N-representability conditions along a potential curve: starting from 6 electrons in 6 orbitals of the molecule CH₆N₂ (SMILES NCN) with its N3–H8 and N3–H9 bonds stretched to 1.15 Å

We compare three geometries.
A. The molecule CH₆N₂ (SMILES NCN, with its heavy atoms numbered from the left), with its N3–H8 and N3–H9 bonds stretched from 1.01 to 1.15 Å. Bond lengths in Å: C–N3 1.46; C–H6 1.10.
B. The molecule CH₆N₂, with its N3–H8 and N3–H9 bonds stretched from 1.01 to 1.35 Å. Bond lengths in Å: C–N3 1.46; C–H6 1.10.
C. The molecule CH₆N₂, with its N3–H8 and N3–H9 bonds stretched from 1.01 to 1.90 Å. Bond lengths in Å: C–N3 1.46; C–H6 1.10.

We keep 6 electrons in 6 atom-centred combinations of RHF/def2-SVP orbitals, and freeze the other 20. They are 1 = sp(C→N3), 2 = sp(N3→C), 3 = sp(N3→H8), 4 = s(H8), 5 = sp(C→H6), 6 = s(H6). At C, 3 = p(N3→H8).

H = Σ h_pq E_pq + ½ Σ (pq|rs)(E_pq E_rs − δ_qr E_ps), where E_pq = a_p†a_q + b_p†b_q, and a and b annihilate up and down electrons. Our bounds are for this finite model, defined by these rounded integrals, with h_pq = h_qp, (pq|rs) = (qp|rs) = (rs|pq) and all others zero. Repulsion integrals under 8 were replaced by their mean field. All energies are in millihartree. H leaves out the nuclear repulsion and the frozen electrons' energy, which change with the geometry, so only the gaps can be compared between geometries. Each integral is given at A/B/C.
h11 = −2571/−2561/−2533, h22 = −2912/−2904/−2892, h33 = −2800/−2700/−2478, h44 = −1990/−1893/−1639, h55 = −2469/−2462/−2449, h66 = −1942/−1938/−1925, h12 = −497/−514/−513, h13 = −45/−28/23, h14 = −47/−25/−9, h15 = −159/−160/−170, h16 = −46/−46/−47, h23 = −185/−165/−86, h24 = −82/−58/−4, h25 = −10/−14/−17, h26 = −37/−36/−32, h34 = −343/−232/−77, h35 = −23/−25/−35, h36 = 15/17/19, h45 = 0/−1/1, h46 = −10/−5/1, h56 = −407/−407/−416
(11|11) = 785/781/772, (11|22) = 521/524/521, (11|33) = 390/389/387, (11|44) = 262/246/210, (11|55) = 647/646/645, (11|66) = 372/372/373, (22|22) = 928/940/950, (22|33) = 724/712/692, (22|44) = 371/338/267, (22|55) = 384/386/387, (22|66) = 265/267/270, (33|33) = 897/838/719, (33|44) = 486/429/311, (33|55) = 307/306/305, (33|66) = 232/232/232, (44|44) = 759/720/635, (44|55) = 230/219/192, (44|66) = 196/189/171, (55|55) = 816/816/812, (55|66) = 497/497/497, (66|66) = 787/788/791
(12|12) = 17/17/16, (15|15) = 63/63/64, (23|23) = 68/70/73, (34|34) = 16/13/8, (56|56) = 17/17/16
(11|12) = 26/25/24, (11|13) = −20/−22/−19, (11|14) = −11/−13/−15, (11|15) = 24/24/26, (11|16) = 19/18/16, (11|23) = 13/0/−11, (11|24) = 13/9/0, (11|56) = −21/−21/−20, (22|12) = 20/23/25, (22|15) = 24/26/29, (22|16) = 14/14/13, (22|23) = 21/12/0, (22|24) = 23/16/0, (22|25) = −21/−21/−20, (22|34) = −26/−27/−26, (22|56) = −10/−10/0, (33|12) = −8/0/0, (33|13) = 21/20/12, (33|15) = 21/20/19, (33|16) = 9/9/10, (33|23) = 33/35/17, (33|24) = 12/10/0, (33|25) = −19/−18/−17, (33|34) = 0/−10/−19, (44|13) = 14/14/10, (44|15) = 14/12/9, (44|23) = 24/26/20, (44|24) = −9/0/0, (44|34) = 24/12/0, (55|13) = −13/−13/−8, (55|14) = 0/−8/0, (55|15) = 21/21/21, (55|23) = 12/8/0, (55|24) = 9/0/0, (55|25) = 12/11/9, (55|35) = 0/−10/−14, (66|15) = 17/17/18, (66|16) = −22/−22/−23, (66|23) = 9/8/0, (66|56) = 31/31/31
(12|15) = 0/0/8

We want one set of conditions that bounds the energy E of the lowest singlet well at all three geometries. Which are needed where? The variational 2-RDM (two-electron reduced density matrix) lower bound, or bootstrap, is a semidefinite program. Its unknowns are the one- and two-body moments (expectation values), and it minimizes ⟨H⟩ under conditions that the true state meets. The moments that it finds, the minimizer, need not be those of any state. They can be taken real, and averaged over spin rotations. We start with the sum rules ⟨N⟩ = 6, ⟨E_pq N⟩ = 6⟨E_pq⟩ and ⟨S²⟩ = 0, and with ⟨O†O⟩ ≥ 0 for every O that removes two electrons (the P condition), adds two (Q) or moves one (G). At each step we try further conditions, going on to larger ones, up to a limit, if none gains much. We shortlist them by their results, and from that list keep the cheapest that lowers the largest gap at least half as much as the best.

For orbital 1, say, α1 = a1†a1, β1 = b1†b1, α1′ = 1 − α1, n1 = E11, q1 = n1 − 1, and S1 is its spin. Numbers are computed in floating point unless they are called proved. Proved bounds are rounded outwards. Unproved energies and gains can be off by 1 in their last digit, as we round them so that they add up. Working uses the printed numbers, an expectation value given without working uses the unrounded moments, and a 0 may be a small number rounded.

The upper bounds come from trial states. Their main configurations are given as the number of electrons in each orbital, with their weights rounded down.
At A, the lowest singlet eigenvector is at −10945.165, with 111111 19.6%, 021111 10.2%, 112011 9.7%, 111120 8.0%, 111102 5.7%, 021120 4.7%.
At B, the lowest singlet eigenvector is at −10673.880, with 111111 21.0%, 021111 11.3%, 111120 8.7%, 112011 8.2%, 111102 6.0%, 021120 5.2%.
At C, the lowest singlet eigenvector is at −10165.785, with 111111 25.7%, 021111 14.5%, 111120 11.1%, 111102 7.0%, 021120 7.0%, 201111 5.7%.

Step 1. P, Q and G leave gaps of 2.703, 3.035 and 4.266.

We look at A. We show a few of the moments, rounded, in units of 10⁻⁴. We mostly pick ones that differ a lot from the trial state's, or that a test below depends on.
moment | meaning | trial state | minimizer
S1·S5 | spin correlation of sp(C→N3) and sp(C→H6) | 96 | 174
S1·S6 | spin correlation of sp(C→N3) and s(H6) | −101 | −174
S2·S5 | spin correlation of sp(N3→C) and sp(C→H6) | −100 | −174
S2·S6 | spin correlation of sp(N3→C) and s(H6) | 94 | 171
S5·S6 | spin correlation of sp(C→H6) and s(H6) | −4382 | −4405
E32² | a pair from sp(N3→C) to sp(N3→H8) | −58 | −88
E51² | a pair from sp(C→N3) to sp(C→H6) | −58 | −106
Against the trial state, the minimizer changes the terms of H that move no electrons by −5.03. Among the others, it saves most on moving a pair from sp(C→N3) to sp(C→H6) (−0.30), then a pair from sp(N3→C) to sp(N3→H8) (−0.21), then an electron from sp(N3→C) to sp(C→H6) (−0.14).

To find the numbered tests, we scan thousands of simple inequalities at the minimizer, and pick a few that it breaks, favouring short ones with a large estimated gain.

Erdahl's T2 condition is ⟨O†O + OO†⟩ ≥ 0 for any sum O of products of a creator followed by two annihilators. The three-body terms cancel.
(1) This tests the amplitude for moving two electrons from sp(C→N3) and sp(C→H6) to sp(N3→C) and s(H6) with the T2 operators u = b5†a5a6, v = b1†a1a6 and w = b2†a1a5, writing (u,v) for ⟨u†v + vu†⟩.
(u,u) = ⟨α5β5′α6 + α5′β5α6′⟩ = ⟨β5 − α5β5 + α5α6 − β5α6⟩ = 5377 − 2439 + 3 − 2939 = 2
(v,v) = ⟨α1β1′α6 + α1′β1α6′⟩ = ⟨β1 − α1β1 + α1α6 − β1α6⟩ = 4227 − 1379 + 1953 − 2069 = 2732
(w,w) = ⟨α1β2′α5 + α1′β2α5′⟩ = ⟨β2 − α1β2 + α1α5 − β2α5⟩ = 5772 − 2847 + 2273 − 3217 = 1981
(u,v) = ⟨−a1†b5†b1a5⟩ = 116
(u,w) = ⟨a6†b2†b5a1⟩ = −76
(v,w) = ⟨−a6†b2†b1a5⟩ = −2275
For O = 7u − v − w, (O,O) = 49(2) + 2732 + 1981 − 14(116) − 14(−76) + 2(−2275) = −299, which is impossible. The trial state gives 107. Mixing in 299/406 ≈ 74% of the trial state would repair it, so alone it can close at most that much of the gap.

We look at B.
moment | meaning | trial state | minimizer
S1·S5 | spin correlation of sp(C→N3) and sp(C→H6) | 94 | 175
S2·S6 | spin correlation of sp(N3→C) and s(H6) | 91 | 171
S5·S6 | spin correlation of sp(C→H6) and s(H6) | −4378 | −4399
E32² | a pair from sp(N3→C) to sp(N3→H8) | −51 | −87
E51² | a pair from sp(C→N3) to sp(C→H6) | −59 | −117
Against the trial state, the minimizer changes the terms of H that move no electrons by −5.68. Among the others, it saves most on moving a pair from sp(C→N3) to sp(C→H6) (−0.36), then a pair from sp(N3→C) to sp(N3→H8) (−0.26), then an electron from sp(N3→C) to sp(C→H6) (−0.16).

(2) This tests the spins and occupations of sp(C→N3), sp(C→H6) and s(H6) with the T2 operators u = b5†a5a6, v = b6†a5a6 and w = b1†a1a6.
(u,u) = ⟨α5β5′α6 + α5′β5α6′⟩ = ⟨β5 − α5β5 + α5α6 − β5α6⟩ = 2
(v,v) = ⟨α5α6β6′ + α5′α6′β6⟩ = ⟨β6 + α5α6 − α5β6 − α6β6⟩ = 6
(w,w) = ⟨α1β1′α6 + α1′β1α6′⟩ = ⟨β1 − α1β1 + α1α6 − β1α6⟩ = 2714
(u,v) = ⟨b6†b5 − b6†b5α5 − b6†b5α6⟩ = −2
(u,w) = ⟨−a1†b5†b1a5⟩ = 116
(v,w) = ⟨−a1†b6†b1a5⟩ = −9
For O = 20u + 5v − w, (O,O) = 400(2) + 25(6) + 2714 + 200(−2) − 40(116) − 10(−9) = −1286, which is impossible. The trial state gives 2034.

We look at C.
moment | meaning | trial state | minimizer
S1·S5 | spin correlation of sp(C→N3) and sp(C→H6) | 93 | 173
S2·S6 | spin correlation of sp(N3→C) and s(H6) | 87 | 164
S5·S6 | spin correlation of sp(C→H6) and s(H6) | −4353 | −4371
E53 | an electron from p(N3→H8) to sp(C→H6) | 557 | 611
E51² | a pair from sp(C→N3) to sp(C→H6) | −65 | −151
Against the trial state, the minimizer changes the terms of H that move no electrons by −7.02. Among the others, it saves most on moving a pair from sp(C→N3) to sp(C→H6) (−0.55), then an electron from p(N3→H8) to sp(C→H6) (−0.50), then a pair from sp(N3→C) to p(N3→H8) (−0.35).

(3) This tests the amplitude for moving an electron from p(N3→H8) to s(H6) with the T2 operators u = b5†a5a6, v = b1†a1a6 and w = b5†a3a5.
(u,u) = ⟨α5β5′α6 + α5′β5α6′⟩ = ⟨β5 − α5β5 + α5α6 − β5α6⟩ = 5511 − 2590 + 16 − 2930 = 7
(v,v) = ⟨α1β1′α6 + α1′β1α6′⟩ = ⟨β1 − α1β1 + α1α6 − β1α6⟩ = 4025 − 1222 + 1811 − 1924 = 2690
(w,w) = ⟨α3α5β5′ + α3′α5′β5⟩ = ⟨β5 + α3α5 − α3β5 − α5β5⟩ = 5511 + 2825 − 2829 − 2590 = 2917
(u,v) = ⟨−a1†b5†b1a5⟩ = 116
(u,w) = ⟨−a6†a3α5 + a6†a3β5⟩ = −(−195) + (−50) = 145
(v,w) = 0
For O = 20u − v − w, (O,O) = 400(7) + 2690 + 2917 − 40(116) − 40(145) + 2(0) = −2033, which is impossible. The trial state gives 1654.

T1 is like T2, but for products of three annihilators. Braces limit O to some orbitals. Three sets in braces give the orbitals for each of O's three factors. Doublet or quartet limits O to that spin. We can ask that a few orbitals have a positive reduced density matrix, with only the electron numbers and spins that the other orbitals can complete. Its higher moments are new unknowns, shared with any other condition on those orbitals.
A condition's cost is its number of Lagrange multipliers: one for an equation or inequality, and r(r + 1)/2 for each spin block with r rows, which makes 2034 for P, Q and G. Its gain is the rise in the bound when we add it and solve again.
To search for good orbitals for a type of condition, we estimate the gains of many choices at one geometry, solve with up to three of the most promising, and list the best at that geometry. Other candidates may just take the orbitals of a numbered test. In all we solve with 20 conditions, and list 10.
condition | cost | gain at A | gain at B | gain at C | largest gap
(1) alone | 1 | 0.195 | 0.124 | 0.000 | 4.266
(1) with any coefficients | 6 | 0.219 | 0.138 | 0.003 | 4.263
(2) with any coefficients | 6 | 0.140 | 0.095 | 0.000 | 4.266
(3) with any coefficients | 6 | 0.145 | 0.134 | 0.139 | 4.127
T1 on {1,2,3} | 37 | 0.165 | 0.230 | 0.604 | 3.662
quartet T2 on {1,2,3} | 45 | 0.123 | 0.133 | 0.351 | 3.915
T2 on {1,5,6}†{6}{1,5} | 99 | 0.180 | 0.111 | 0.000 | 4.266
doublet T2 on {1,2}†{2,3}{3,4} | 105 | 0.243 | 0.197 | 0.014 | 4.252
density matrix of {1,2,3} | 105 | 0.434 | 0.547 | 1.057 | 3.209
quartet T2 on {1,2,3,4,6}†{1,4}{2,4} | 120 | 0.320 | 0.361 | 0.498 | 3.768
We keep T1 on {1,2,3}, and the gaps become 2.538, 2.805 and 3.662.

Step 2. The largest gap is at C.
moment | meaning | trial state | minimizer
S1·S2 | spin correlation of sp(C→N3) and sp(N3→C) | −4111 | −4141
S1·S5 | spin correlation of sp(C→N3) and sp(C→H6) | 93 | 171
S2·S6 | spin correlation of sp(N3→C) and s(H6) | 87 | 160
E51² | a pair from sp(C→N3) to sp(C→H6) | −65 | −156
E43q2 | an electron from p(N3→H8) to s(H8), times excess electrons in sp(N3→C) | 1655 | 1753

(4) This tests the amplitude for moving an electron from p(N3→H8) to s(H8) with the T2 operators u = b4†a1a2, v = b3†a1a2 and w = b3†a1a5.
(u,u) = ⟨α1α2β4′ + α1′α2′β4⟩ = ⟨β4 + α1α2 − α1β4 − α2β4⟩ = 12
(v,v) = ⟨α1α2β3′ + α1′α2′β3⟩ = ⟨β3 + α1α2 − α1β3 − α2β3⟩ = 28
(w,w) = ⟨α1β3′α5 + α1′β3α5′⟩ = ⟨β3 − α1β3 + α1α5 − β3α5⟩ = 2323
(u,v) = ⟨b4†b3 − b4†b3α1 − b4†b3α2⟩ = −31
(u,w) = ⟨−a5†b4†b3a2⟩ = −83
(v,w) = ⟨a5†a2α1 − a5†a2β3⟩ = −79
For O = 14u + 11v + w, (O,O) = 196(12) + 121(28) + 2323 + 308(−31) + 28(−83) + 22(−79) = −5547, which is impossible. The trial state gives 2320.

T2′ extends T2 by letting each of its two squares add its own single annihilators, on any of the same orbitals, to O.
We solve with 36 conditions, and list 12. From a long list like this one we also drop some at random, but never the best of all at that geometry.
condition | cost | gain at A | gain at B | gain at C | largest gap
T1 on {1,2,4} | 37 | 0.044 | 0.076 | 0.135 | 3.527
quartet T2 on {1,2,3} | 45 | 0.086 | 0.077 | 0.151 | 3.511
T2 on {3,4}†{1}{2,5} | 46 | 0.000 | 0.000 | 0.080 | 3.582
quartet T2 on {1,2,3,4}†{1,3}{2,3} | 78 | 0.182 | 0.229 | 0.354 | 3.308
density matrix of {2,5,6} | 105 | 0.512 | 0.402 | 0.147 | 3.515
quartet T2 on {1,2,3,4,5}†{1,3}{2,3} | 120 | 0.191 | 0.243 | 0.392 | 3.270
T1 on {1,2,3,4} | 220 | 0.601 | 0.642 | 0.705 | 2.957
quartet T2 on {1,2,3,4} | 300 | 0.610 | 0.620 | 0.604 | 3.058
quartet T2 on {1,2,3,6}†{1,3,4}{2,3,4} | 300 | 0.474 | 0.501 | 0.642 | 3.020
T2′ on {1,2,3} | 606 | 0.107 | 0.110 | 0.193 | 3.469
T1 on {1,2,3,4,5} | 875 | 1.101 | 1.163 | 1.498 | 2.164
T2 on {1,2,3,4,6}†{1,3}{2,4} | 1030 | 0.594 | 0.531 | 0.398 | 3.264
We keep T1 on {1,2,3,4,5}, and the gaps become 1.437, 1.642 and 2.164.

Step 3. The largest gap is at C. The unit is now 10⁻⁵.
moment | meaning | trial state | minimizer
S1·S5 | spin correlation of sp(C→N3) and sp(C→H6) | 926 | 1665
S2·S6 | spin correlation of sp(N3→C) and s(H6) | 873 | 1586
S5·S6 | spin correlation of sp(C→H6) and s(H6) | −43532 | −43669
E51² | a pair from sp(C→N3) to sp(C→H6) | −652 | −1470
E62E15 | electrons from sp(N3→C) to s(H6) and from sp(C→H6) to sp(C→N3) | −46817 | −45955

(5) This tests the amplitude for moving an electron from p(N3→H8) to s(H6) with the T2 operators u = b5†a5a6, v = b1†a2a5 and w = b6†a3a6.
(u,u) = ⟨α5β5′α6 + α5′β5α6′⟩ = ⟨β5 − α5β5 + α5α6 − β5α6⟩ = 87
(v,v) = ⟨β1′α2α5 + β1α2′α5′⟩ = ⟨β1 − β1α2 − β1α5 + α2α5⟩ = 24420
(w,w) = ⟨α3α6β6′ + α3′α6′β6⟩ = ⟨β6 + α3α6 − α3β6 − α6β6⟩ = 29349
(u,v) = ⟨a6†b1†b5a2⟩ = 869
(u,w) = ⟨−a5†b6†b5a3⟩ = −1475
(v,w) = 0
For O = 20u − v + w, (O,O) = 400(87) + 24420 + 29349 − 40(869) + 40(−1475) − 2(0) = −5191, which is impossible. The trial state gives 19483. So alone it can close at most 5191/24674 ≈ 21% of the gap.

We solve with 11 conditions, and list 6.
condition | cost | gain at A | gain at B | gain at C | largest gap
(5) alone | 1 | 0.000 | 0.000 | 0.016 | 2.148
quartet T1 | 210 | 0.096 | 0.114 | 0.194 | 1.970
quartet T2 on {1,2,5,6} | 300 | 0.538 | 0.484 | 0.175 | 1.989
quartet T2 on {1,3,5,6} | 300 | 0.210 | 0.213 | 0.185 | 1.979
density matrix of {1,2,5,6} | 860 | 0.935 | 0.965 | 1.003 | 1.161
T1 on {1,2,3,5,6} | 875 | 0.754 | 0.823 | 0.972 | 1.192
We keep the density matrix of {1,2,5,6}, and the gaps become 0.502, 0.677 and 1.161.

Step 4. The largest gap is at C. The unit is now 10⁻⁴.
moment | meaning | trial state | minimizer
S1·S5 | spin correlation of sp(C→N3) and sp(C→H6) | 93 | 112
S1·S6 | spin correlation of sp(C→N3) and s(H6) | −97 | −118
S2·S5 | spin correlation of sp(N3→C) and sp(C→H6) | −95 | −116
E32 | an electron from sp(N3→C) to p(N3→H8) | 570 | 587
E53 | an electron from p(N3→H8) to sp(C→H6) | 557 | 604

We solve with 16 conditions, and list 6.
condition | cost | gain at A | gain at B | gain at C | largest gap
quartet T2 on {1,3,5,6} | 300 | 0.003 | 0.008 | 0.026 | 1.135
quartet T2 on {1,2,3,4,5}†{3,4}{1,2,4,5} | 630 | 0.056 | 0.046 | 0.060 | 1.101
density matrix of {2,3,4,5} | 860 | 0.189 | 0.275 | 0.550 | 0.611
doublet T2 on {3,5,6}†{3,4,5}{3,4,6} | 903 | 0.000 | 0.000 | 0.006 | 1.155
quartet T2 on {1,2,5}†{1,4,5,6}{2,3,4,5,6} | 903 | 0.045 | 0.072 | 0.144 | 1.017
doublet T2 on {3,4,5,6}†{1,4}{2,3,4} | 990 | 0.007 | 0.003 | 0.000 | 1.161
We keep the density matrix of {2,3,4,5}, and the gaps become 0.313, 0.402 and 0.611.

Step 5. The largest gap is at C.
moment | meaning | trial state | minimizer
S1·S5 | spin correlation of sp(C→N3) and sp(C→H6) | 93 | 105
S1·S6 | spin correlation of sp(C→N3) and s(H6) | −97 | −111
S2·S5 | spin correlation of sp(N3→C) and sp(C→H6) | −95 | −108
E51 | an electron from sp(C→N3) to sp(C→H6) | 167 | 174
E53 | an electron from p(N3→H8) to sp(C→H6) | 557 | 573

We solve with 20 conditions, and list 8.
condition | cost | gain at A | gain at B | gain at C | largest gap
density matrix of {3,5,6} | 105 | 0.003 | 0.007 | 0.027 | 0.584
quartet T1 | 210 | 0.033 | 0.040 | 0.089 | 0.522
quartet T2 on {1,3,5,6} | 300 | 0.001 | 0.000 | 0.005 | 0.606
T1 on {1,2,3,5,6} | 875 | 0.023 | 0.036 | 0.103 | 0.508
doublet T2 on {1,3,4,5,6}†{3,5,6}{3,5,6} | 1035 | 0.000 | 0.001 | 0.001 | 0.610
quartet T2 on {3,4,6}†{1,3,4,5,6}{2,3,4,5,6} | 1035 | 0.009 | 0.011 | 0.042 | 0.569
T2 on {3,4,5}†{1,2,5}{1,3,6} | 1626 | 0.002 | 0.002 | 0.016 | 0.595
all of T1 | 2695 | 0.083 | 0.123 | 0.242 | 0.369
We keep all of T1, and the gaps become 0.230, 0.279 and 0.369.

The non-parallelity error, the largest gap less the smallest, has gone from 1.563 to 0.139. For comparison, P, Q and G would leave 0.426, 0.539 and 0.783 with all of T1 at a cost of 2695, or 0.041, 0.050 and 0.066 with all of T2′ at a cost of 30201.

For the conditions that we kept, the Lagrange multipliers write H as a constant plus terms with nonnegative expectation values (a sum-of-squares certificate, too long to print). Rounding them and the trial states, checking in exact arithmetic and rounding the result outwards proves −10945.396 ≤ E(A) ≤ −10945.165, −10674.159 ≤ E(B) ≤ −10673.879 and −10166.154 ≤ E(C) ≤ −10165.784.
Evaluating the certificate in the trial state shows where the remaining gap at C is, rounded so as to add up: 0.011 in P, 0.015 in Q, 0.163 in G, 0.027 in the density matrix of {1,2,5,6}, 0.016 in the density matrix of {2,3,4,5} and 0.137 in all of T1. The other conditions have under 0.001 each.